22 spin-polarized electrons on Haldane's sphere at 2l = 33 with Coulomb repulsion in graphene's n = 1 level

N = 22 spin-polarized electrons share the 34 orbitals of one Landau level on a sphere, a finite shell with l = 33/2. That is the value 2l = (3/2) N of the conjugate Laughlin ν = 2/3 state. With n_m the number of pairs of angular momentum 2l − m (m odd), and Haldane's pseudopotentials V_m as coefficients,
H = 0.5227 n₁ + 0.3169 n₃ + 0.2464 n₅ + 0.2111 n₇ + 0.1891 n₉ + 0.174 n₁₁ + 0.163 n₁₃ + 0.1546 n₁₅ + 0.1481 n₁₇ + 0.1429 n₁₉ + 0.1389 n₂₁ + 0.1357 n₂₃ + 0.1332 n₂₅ + 0.1313 n₂₇ + 0.13 n₂₉ + 0.1292 n₃₁ + 0.1288 n₃₃.
These are the rounded values for 1/r (in units of e²/εℓ) in graphene's n = 1 level (equal parts of n = 0 and n = 1), with r the chord in magnetic lengths ℓ and radius √16. There is no neutralizing background. Bound the ground-state energy E.

Bounds are rounded outwards (lower ones down, upper ones up), and the certificate's constant down. Gaps come from the printed numbers, and the shares of the excess are rounded to sum to 100%.

The 17 numbers n_m ≥ 0 sum to 231. Spread evenly over the pair states they give 53.245, the mean energy of all 5.5×10⁸ states. The occupations 0111111000001111111111000001111110 of the L_z orbitals give E ≤ 51.927. An unrestricted determinant (0.2 s) gives E ≤ 51.649. Gaps to the best upper bound are given as shares of the 1.596 gained below that mean.

Minimizing ⟨H⟩ over mean n_m, under conditions that every state obeys, bounds E from below. The rank-k density multipole has the square G_k = 22 + 2 Σ R_k(m) n_m ≥ 0, where the 6j symbol in R_k(m) = 34(−1)^m{33/2 33/2 33−m; 33/2 33/2 k} makes it a polynomial in x = (33 − m)(34 − m)/577.5 − 1: R₁ = x, R₂ = (1155 x² + 2 x − 385)/768. The twelve holes form h_m = n_m − (5/17) w_m ≥ 0 pairs in a channel of w_m states, so n₁ ≥ 325/17, n₃ ≥ 305/17, n₅ ≥ 285/17 and so on.
With G₁ alone, the minimum 41.826 has n₉ ≈ 108.13 and n₁₁ ≈ 122.87, where R₁ ≈ 0.039, −0.124 and G₁ = 0. Dually, with rounded multipliers, every V_m ≥ 0.1854 + 0.0928 R₁, and Σ R_k n_m ≥ −11, so E ≥ 231·0.1854 − 11·0.0928 ≥ 41.806.
With G₁ and G₂ alone, the minimum 45.590 has n₅ ≈ 42.10, n₇ ≈ 132.28 and n₃₃ ≈ 56.61, where R₂ ≈ −0.252, −0.431, 1.000 and G₁ = G₂ = 0. Dually, again with rounded multipliers, every V_m ≥ 0.2063 + 0.1332 R₁ + 0.0556 R₂, so E ≥ 231·0.2063 − 11·0.1888 ≥ 45.578.
With G₁, …, G₃ alone, the minimum 48.401 has n₃ ≈ 40.75, n₅ ≈ 78.76, n₁₇ ≈ 28.89 and n₁₉ ≈ 82.61, where R₃ ≈ −0.346, −0.446, 0.426, 0.314 and G₁ = G₂ = G₃ = 0.
With G₁, …, G₄ alone, the minimum 49.406 has n₃ ≈ 77.62, n₅ ≈ 13.77, n₁₃ ≈ 54.81, n₁₅ ≈ 60.40 and n₃₃ ≈ 24.39, where R₄ ≈ −0.427, −0.139, 0.128, −0.122, 1.000 and G₁ = G₂ = G₃ = G₄ = 0.
Each row gives the bound, and the multipole that its minimum violates most, both from unrounded n_m.
conditions | E ≥ | gap | worst multipole | time
G_k, k ≤ 1 | 41.826 | 615% | G₂ = −204 | <1 ms
G_k, k ≤ 2 | 45.590 | 380% | G₃ = −209 | 1 ms
G_k, k ≤ 3 | 48.401 | 204% | G₄ = −124 | 2 ms
G_k, k ≤ 4 | 49.406 | 141% | G₅ = −124 | 2 ms
G_k, k ≤ 5 | 50.359 | 81% | G₆ = −64 | 3 ms
G_k, k ≤ 6 | 50.595 | 66% | G₁₅ = −52 | 4 ms
G_k, k ≤ 8 | 50.599 | 66% | G₁₅ = −51 | 5 ms
G_k, k ≤ 10 | 50.602 | 66% | G₁₅ = −54 | 8 ms
G_k, k ≤ 12 | 50.630 | 64% | G₁₃ = −52 | 10 ms
G_k, k ≤ 16 | 50.757 | 56% | G₂₇ = −6.6 | 10 ms
G_k, k ≤ 20 | 50.760 | 56% | G₂₇ = −3.3 | 20 ms
G_k, k ≤ 28 | 50.765 | 55% | all ≥ 0 | 50 ms
all G_k, holes | 51.142 | 32% | all ≥ 0 | 60 ms
Onsager's choice, subtracting the potential's own multipole expansion, gives 50.657 (gap 62%).

A rounded certificate for the full linear program subtracts
0.08472 G₁ + 0.05116 G₂ + 0.02381 G₃ + 0.00666 G₄ + 0.00031 G₈ + 0.00096 G₁₅ + 0.00179 G₁₆ + 0.00281 G₁₇ + 0.00167 G₁₈ + 0.09021 h₁ + 0.00068 h₉ + 0.0012 h₁₁ + 0.0012 h₂₁ + 0.00076 h₂₃ + 0.00172 h₂₅ + 0.00137 h₂₇
from H, leaving the constant −2.047939 and pair energies ≥ 0.230220. So E ≥ 231·0.230220 − 2.047939 ≥ 51.132. The best trial state's excess of 0.517 over that sits, by unrounded values, in h₁ (33%), G₂ (19%), G₃ (17%), G₁ (11%) and G₄ (7%), with the other 13% in smaller terms. The unrounded certificate, which isn't printed, proves the stronger 51.142.

For cubic O, O†O + OO† has no three-body part, so it constrains the n_m too. Its positivity for O = a†a†a† (T1: 45 blocks up to 6×6, 0.1 s) gives 51.144 (gap 32%). Adding O = a†a†a (T2: 49 blocks up to 17×17, 0.3 s) gives 51.261 (gap 24%). In all, 51.261 ≤ E ≤ 51.649, with the lower bound from the run with T2, whose own certificate isn't printed.

The mean n_m for m ≤ 19 at each optimum, and the structure factor from all the unrounded n_m (uncertified):
m | x | spread evenly | linear program | + T1, T2 | best trial
1 | 0.83 | 26.76 | 19.12 | 19.12 | 21.03
3 | 0.61 | 25.12 | 23.34 | 28.51 | 26.57
5 | 0.41 | 23.47 | 39.88 | 27.54 | 27.77
7 | 0.22 | 21.82 | 17.83 | 21.83 | 22.00
9 | 0.04 | 20.18 | 14.41 | 18.36 | 17.42
11 | −0.12 | 18.53 | 13.24 | 17.46 | 16.65
13 | −0.27 | 16.88 | 15.42 | 17.25 | 17.63
15 | −0.41 | 15.24 | 25.45 | 16.45 | 17.84
17 | −0.53 | 13.59 | 16.72 | 14.75 | 15.92
19 | −0.64 | 11.94 | 12.75 | 12.50 | 12.57
G_k/22 for k = 1, …, 12, linear program: 0, 0, 0, 0, 0.29, 2.19, 0.37, 0, 0.33, 0.48, 0.61, 0.93.
+ T1, T2: 0.00, 0.01, 0.04, 0.15, 0.54, 1.02, 0.72, 0.60, 0.54, 0.50, 0.45, 0.39.
Best trial: 0.03, 0.09, 0.16, 0.24, 0.32, 1.22, 0.43, 0.46, 0.48, 0.50, 0.45, 0.44.

Adding ⟨H⟩ ≤ 51.649 and extremizing each quantity proves that every ground state has 19.11 ≤ ⟨n₁⟩ ≤ 22.75, 19.61 ≤ ⟨n₃⟩ ≤ 34.75, 3.20 ≤ ⟨G₆⟩ ≤ 36.07 and G₁ ≤ 4.38. As L(L + 1) = 288.75 G₁, its angular momentum is L ≤ 35, out of a possible 132.